A quantum dot of 21 unit cubes in three layers

Layer 1:
· · · · ·
· · A · ·
· · B C ·
D E F G ·
· · H · ·

Layer 2:
· · · I ·
· · J K L
· · M N ·
· · O P ·
· · · · ·

Layer 3:
· · · · ·
· · · Q ·
· · · R ·
· S T U ·
· · · · ·

Layers are stacked along z, with x to the right and y up the page. Bound the lowest eigenvalue λ of the continuum −∇² in the union of A to U, with ψ = 0 on its surface. Where is the coarse lower bound's slack?

Bounds are rounded outwards (lower ones down, upper ones up). Gaps come from the printed bounds.

Enlarging the dot lowers λ, so the enclosing 5×5×3 box gives λ ≥ π²(1/25 + 1/25 + 1/9) ≥ 1.886. The ball of the same volume 21, with a radius just under 1.7115, lies lower too (Faber–Krahn), so λ ≥ π²/1.7115² ≥ 3.369. Along a wall-to-wall chord of length ℓ, the kinetic energy is at least π²/ℓ² per unit probability. Summed over the axis-parallel chords through a point, 1/ℓ² is 1/16 + 1/16 + 1/9 = 17/72 in F; 1/9 + 1/9 + 1/9 = 1/3 in U; 1/16 + 1/9 + 1/4 = 61/144 in G, K, N and P; 1/9 + 1/9 + 1/4 = 17/36 in J and O; 1/16 + 1/4 + 1/4 = 9/16 in B; 1/9 + 1/4 + 1/4 = 11/18 in C and M; and no less in A, D, E, H, I, L, Q, R, S and T. So λ ≥ 17π²/72 ≥ 2.330.

A plane section, which costs at least its own lowest level (certified separately), can replace two of the chords. Each cube then pays for its section and for the chord normal to it.

normal | sections and their lower bounds | a cheapest cube | λ ≥
x | CGIKNPQRU 2.69; ABFHJMOT 3.40; D, E, L, S 19.73 | G: 2.69 + π²/16 | 3.30
y | DEFGOPSTU 3.40; BCMNR 4.69; AJKLQ 7.68; H, I 19.73 | F: 3.40 + π²/16 | 4.01
z | IJKLMNOP 3.35; ABCDEFGH 4.14; QRSTU 9.18 | N: 3.35 + π²/9 | 4.44

The inscribed 2×2×2 box BCFGMNOP gives λ ≤ 3π²/4 ≤ 7.403. A better trial state mixes the normalized ground states of four boxes, each extended by zero: u₁ on BCFGMNOP (2×2×2, level 7.403), u₂ on FGOPTU (2×1×3, level 13.44), u₃ on JKMNOP (2×3×1, level 13.44) and u₄ on KNPQRU (1×3×2, level 13.44). Where they overlap, (∫uᵢuⱼ, ∫∇uᵢ·∇uⱼ) is (0.486, 2.94) for u₁u₂ and u₁u₃; (0.154, 0.170) for u₁u₄; (0.256, 1.20) for u₂u₃; (0.174, 0.812) for u₂u₄; (0.360, 2.18) for u₃u₄. These are rounded to the safe side, and ψ = 10u₁ + u₂ + u₃ + 2u₄ has ∫ψ² ≥ 134.248 and ∫|∇ψ|² ≤ 959.708, so λ ≤ 7.149.

Hersch's method gives each shared face its own number p, and adds p∫ψ² over that face to the energy on one side and −p∫ψ² on the other, which changes nothing in total. Each cube then separates into intervals with these Robin coefficients at their ends (∞ at walls), and λ is at least the lowest cube's level. The table gives each interval's two coefficients and its ground state, with rounded constants and coordinates measured within the cube, and adds up the exact levels, each rounded down.

cube | x ends: ground state | y | z | level ≥
A | (∞, ∞): sin(πx) | (−1.9, ∞): sinh(1.80(1−y)) | (∞, −1.2): sinh(0.790z) | 9.86 − 3.24 − 0.63 = 5.99
B | (∞, 0.3): sin(1.74x) | (0.1, 1.9): sin(1.12(1−y) + 0.53) | (∞, −0.4): sin(1.26z) | 3.03 + 1.26 + 1.59 = 5.88
C | (−0.3, ∞): sin(1.35(1−x)) | (0.3, ∞): sin(1.74(1−y)) | (∞, −0.6): sin(1.05z) | 1.82 + 3.03 + 1.10 = 5.95
D | (∞, −3.7): sinh(3.70x) | (∞, ∞): sin(πy) | (∞, ∞): sin(πz) | −13.66 + 9.86 + 9.86 = 6.06
E | (3.7, −3.7): exp(3.7x) | (∞, ∞): sin(πy) | (∞, ∞): sin(πz) | −13.69 + 9.86 + 9.86 = 6.03
F | (3.7, 0.2): sin(1.36x + 0.35) | (3.7, −0.1): sin(1.18y + 0.31) | (∞, 0.1): sin(1.63z) | 1.85 + 1.38 + 2.66 = 5.89
G | (−0.2, ∞): sin(1.43(1−x)) | (∞, −0.3): sin(1.35y) | (∞, −0.2): sin(1.43z) | 2.05 + 1.82 + 2.05 = 5.92
H | (∞, ∞): sin(πx) | (∞, −3.7): sinh(3.70y) | (∞, ∞): sin(πz) | 9.86 − 13.66 + 9.86 = 6.06
I | (∞, ∞): sin(πx) | (−3.7, ∞): sinh(3.70(1−y)) | (∞, ∞): sin(πz) | 9.86 − 13.66 + 9.86 = 6.06
J | (∞, −0.1): sin(1.50x) | (−1.2, ∞): sinh(0.790(1−y)) | (1.2, ∞): sin(2.09(1−z)) | 2.26 − 0.63 + 4.37 = 6.00
K | (0.1, 3.7): sin(1.31(1−x) + 0.34) | (−1.3, 3.7): sinh(1.18(1−y) + 0.33) | (∞, 2.4): sin(2.36z) | 1.70 − 1.39 + 5.58 = 5.89
L | (−3.7, ∞): sinh(3.70(1−x)) | (∞, ∞): sin(πy) | (∞, ∞): sin(πz) | −13.66 + 9.86 + 9.86 = 6.06
M | (∞, −0.2): sin(1.43x) | (−0.1, 1.2): cos(0.841y + 0.12) | (0.4, ∞): sin(1.79(1−z)) | 2.05 + 0.70 + 3.20 = 5.95
N | (0.2, ∞): sin(1.69(1−x)) | (0.2, 1.3): cos(1.07y − 0.19) | (0.6, 2): cos(1.38z − 0.41) | 2.85 + 1.14 + 1.89 = 5.88
O | (∞, −0.1): sin(1.50x) | (∞, 0.1): sin(1.63y) | (−0.1, 1.9): sin(0.990(1−z) + 0.48) | 2.26 + 2.66 + 0.97 = 5.89
P | (0.1, ∞): sin(1.63(1−x)) | (∞, −0.2): sin(1.43y) | (0.2, 1.4): cos(1.09z − 0.18) | 2.66 + 2.05 + 1.18 = 5.89
Q | (∞, ∞): sin(πx) | (−0.4, ∞): sin(1.26(1−y)) | (−2.4, ∞): sinh(2.36(1−z)) | 9.86 + 1.59 − 5.56 = 5.89
R | (∞, ∞): sin(πx) | (−0.4, 0.4): exp(−0.4y) | (−2, ∞): sinh(1.92(1−z)) | 9.86 − 0.16 − 3.67 = 6.03
S | (∞, −3.7): sinh(3.70x) | (∞, ∞): sin(πy) | (∞, ∞): sin(πz) | −13.66 + 9.86 + 9.86 = 6.06
T | (3.7, −1): sinh(0.731x + 0.20) | (∞, ∞): sin(πy) | (−1.9, ∞): sinh(1.80(1−z)) | −0.54 + 9.86 − 3.24 = 6.08
U | (1, ∞): sin(2.03(1−x)) | (∞, 0.4): sin(1.79y) | (−1.4, ∞): sinh(1.14(1−z)) | 4.11 + 3.20 − 1.31 = 6.00

Hence λ ≥ 5.88, set by B and N, which beats the planes' 4.44. Subdividing tightens this. Each row below uses the optimal p on its grid for the lower bound, and Rayleigh–Ritz with piecewise triquadratic functions for the upper one. Graded parts grow as 1:3:5 from both ends.

parts per side | numbers p | functions | lower | upper | gap/upper | time
1 | 30 | 63 | 5.92 | 6.56 | 9.8% | 10 ms
2 equal | 372 | 871 | 6.09 | 6.45 | 5.6% | 50 ms
4 equal | 3504 | 8751 | 6.24 | 6.41 | 2.7% | 1.0 s
4 graded | 3504 | 8751 | 6.28 | 6.40 | 1.9% | 0.9 s
6 graded | 12420 | 31703 | 6.330 | 6.387 | 0.89% | 12 s

With undivided cubes, the best p makes all 21 levels equal, and their Lagrange multipliers act as probabilities. On the best trial state the 21 inequalities have a total slack of 6.387 − 5.92 ≈ 0.47. The shares, uncertified, are:

cube | multiplier | trial probability | slack
N | 18.9% | 17.3% | 28.8%
M | 15.2% | 15.1% | 7.9%
P | 11.0% | 12.7% | 3.8%
O | 10.6% | 11.7% | 9.2%
B | 10.7% | 11.0% | 8.8%
F | 8.7% | 9.4% | 14.2%
C | 7.9% | 9.1% | 3.3%
G | 6.0% | 7.7% | 0.8%
K | 3.0% | 1.3% | 6.8%
J | 2.2% | 1.3% | 4.5%
U | 1.4% | 1.1% | 2.9%
R | 1.7% | 0.9% | 2.7%
T | 0.8% | 0.5% | 2.1%
A | 0.9% | 0.5% | 1.9%
E | 0.2% | 0.1% | 0.9%
H | 0.2% | 0.1% | 0.8%
the other five together | 0.6% | 0.2% | 0.6%